Four protons and five neutrons in the 0d5/2 shell with an attraction in J = 5 pairs alone: bounds on the lowest I = 5/2, T = 1/2 level

Four protons and five neutrons occupy one j = 5/2 orbit, a finite basis of 12 states. In MeV,
H = −n₅,
where n_J counts the pairs of angular momentum J = 0, …, 5 (isospin 1 for even J, 0 for odd). The lowest level thus has as many J = 5 pairs as its quantum numbers permit. Bound E, the lowest of the two levels with total spin I = 5/2 and isospin T = 1/2.

After allowing for any numerical error, bounds are rounded outwards (lower ones down, upper ones up). Gaps and percentages come from the printed numbers.

⟨H⟩ depends only on the mean n_J ≥ 0, so minimizing it under any conditions that every state obeys bounds E from below. There are 9·8/2 = 36 pairs, so E ≥ 36·(−1) = −36. Written as a sum over pairs, T² fixes Y = n₀ + n₂ + n₄ at T(T + 1)/2 + 3·9·7/8 = 24. Likewise I² fixes X = 2 n₁ + 6 n₂ + 12 n₃ + 20 n₄ + 30 n₅ at I(I + 1) + 9·7·j(j + 1) = 35/4 + 2205/4 = 560. These sum rules give −12.000, at n₂ = 20, n₄ = 4 and n₅ = 12.

The square of the rank-k multipole operator (k = 2, …, 5) can't be negative. Recoupled into pairs, it is G_k = 9 + 2 Σ R_k(J) n_J ≥ 0, with R_k(J) = −6(−1)^J{5/2 5/2 J; 5/2 5/2 k} (a 6j symbol). The isovector one (k ≥ 1) is G′_k = 27 + 2 (Σ_(J even) − 3 Σ_(J odd)) R_k(J) n_J ≥ 0. The three holes form pairs too. In a channel of w = 2J + 1 (singlet) or 3(2J + 1) (triplet) states, reordering the operators counts h_J = n_J + w(1 − 2·9/12) ≥ 0 of them, so n₀ ≥ 3/2, n₁ ≥ 3/2, n₂ ≥ 15/2, n₃ ≥ 7/2, n₄ ≥ 27/2 and n₅ ≥ 11/2. The SO(5) quasi-spin Casimir gives n₀ = [(9 − v)(9 − v)/4 + t(t + 1) − 3/4]/6 at seniority v and reduced isospin t. State counting allows (v, t) = (1, 1/2) and (3, 1/2), with n₀ = 8/3 and 3/2, so n₀ ≤ 8/3.

Of these 16 inequalities the minimum violates seven. Each step imposes the violated one that raises the bound most. Only the closest runners-up are named, and bounds come from the unrounded minima.
1. G′₁ = 27 − (70 n₀ − 186 n₁ + 46 n₂ − 66 n₃ − 10 n₄ + 150 n₅)/35 is −347/7 there. Imposing G′₁ ≥ 0 gives E ≥ −8.128, at n₁ ≈ 3.87, n₂ ≈ 12.25, n₄ ≈ 11.75 and n₅ ≈ 8.13. In its place, n₃ ≥ 7/2 would give −8.500, n₄ ≥ 27/2 would give −9.500 and G₅ (which was −5.4) would give −10.033.
2. Imposing n₃ ≥ 7/2 gives E ≥ −6.878, at n₁ ≈ 1.62, n₂ ≈ 12.25, n₃ = 7/2, n₄ ≈ 11.75 and n₅ ≈ 6.88. In its place, G′₂ (which was −15) would give −7.884, n₀ ≥ 3/2 would give no gain and n₄ ≥ 27/2 would give no gain.
3. Imposing n₀ ≥ 3/2 gains nothing, but moves the minimum to n₀ = 3/2, n₁ ≈ 1.62, n₂ ≈ 10.11, n₃ = 7/2, n₄ ≈ 12.39 and n₅ ≈ 6.88.
4. Imposing n₄ ≥ 27/2 gains nothing, but moves the minimum to n₀ = 131/32, n₁ ≈ 1.62, n₂ = 205/32, n₃ = 7/2, n₄ = 27/2 and n₅ ≈ 6.88.
5. Imposing n₀ ≤ 8/3 gives E ≥ −6.572, at n₀ = 8/3, n₁ = 27/14, n₂ = 47/6, n₃ = 7/2, n₄ = 27/2 and n₅ = 46/7. In its place, n₂ ≥ 15/2 would give −6.643.
Now all 16 hold, and G′₁ and n₀ ≥ 3/2 are no longer tight. The linear program's multipliers give a certificate, in which no term after the first is negative in this sector. Using Σ n_J = 36,
H = −46/7 + (5/14) h₃ + (1/2) h₄ + (3/14) (8/3 − n₀) + (1/7) (Y − 24) − (1/28) (X − 560) ≥ −46/7.
Leaving out one group at a time, the linear program falls to −7.415 without the hole pairs and to −6.643 without seniority, and can spare the G′_k, the even-rank G_k or the odd-rank G_k.

Trial states in this sector bound E from above. The one of seniority 1, with n_J ≈ 2.67, 1.71, 7.62, 4.00, 13.71, 6.29, gives E ≤ −6.285. One of greatest G₂, with n_J ≈ 2.48, 1.93, 8.00, 3.57, 13.52, 6.50, gives E ≤ −6.497. The best I = 5/2, T = 1/2 vector in 9 determinants (30 ms), with n_J ≈ 2.41, 1.97, 8.08, 3.53, 13.50, 6.50, gives E ≤ −6.503. The best vector's excess of 0.069 MeV over −6.572 comes from the certificate's terms (multiplier times value in the unrounded state), led by (3/14)·0.254 for (8/3 − n₀) (79%), (5/14)·0.0302 for h₃ (16%) and (1/2)·0.00466 for h₄ (3%). The other 2% is rounding.

For O of the form a†a†a† (T1) or a†a†a (T2), the three-body terms of O†O + OO† ≥ 0 cancel, which leaves 25 matrix conditions on the n_J, of size ≤ 6. Step 5 satisfies them all, so they gain nothing.
conditions | E ≥ | gap | time
sum rules | −12.000 | 550% | <1 ms
linear program | −6.572 | 6.9% | 2 ms
+ T1 | −6.572 | 6.9% | 20 ms
+ T2 | −6.572 | 6.9% | 40 ms
Gaps to the upper bound are shares of the 1 MeV spread of the pair energies. So −6.572 ≤ E ≤ −6.503 MeV.

Nearby spins have these numbers of levels, two lower bounds and upper bound.
I | levels | linear program | + T1, T2 | E ≤
1/2 | 1 | −6.04 | −6.04 | −5.49
3/2 | 1 | −6.15 | −6.15 | −5.49
5/2 | 2 | −6.58 | −6.58 | −6.50
7/2 | 2 | −6.58 | −6.58 | −6.47
9/2 | 1 | −6.90 | −6.86 | −6.58
11/2 | 1 | −7.00 | −6.96 | −6.27
13/2 | 1 | −7.00 | −7.00 | −6.99
The lowest T = 1/2 level lies at or below −6.99. Run on all 7 possible spins, the linear program leaves I = 11/2 or 13/2 for it, the least bound among the rest being −6.90 at I = 9/2. Adding T1 and T2 proves that I = 13/2, the least bound among the rest being −6.96 at I = 11/2.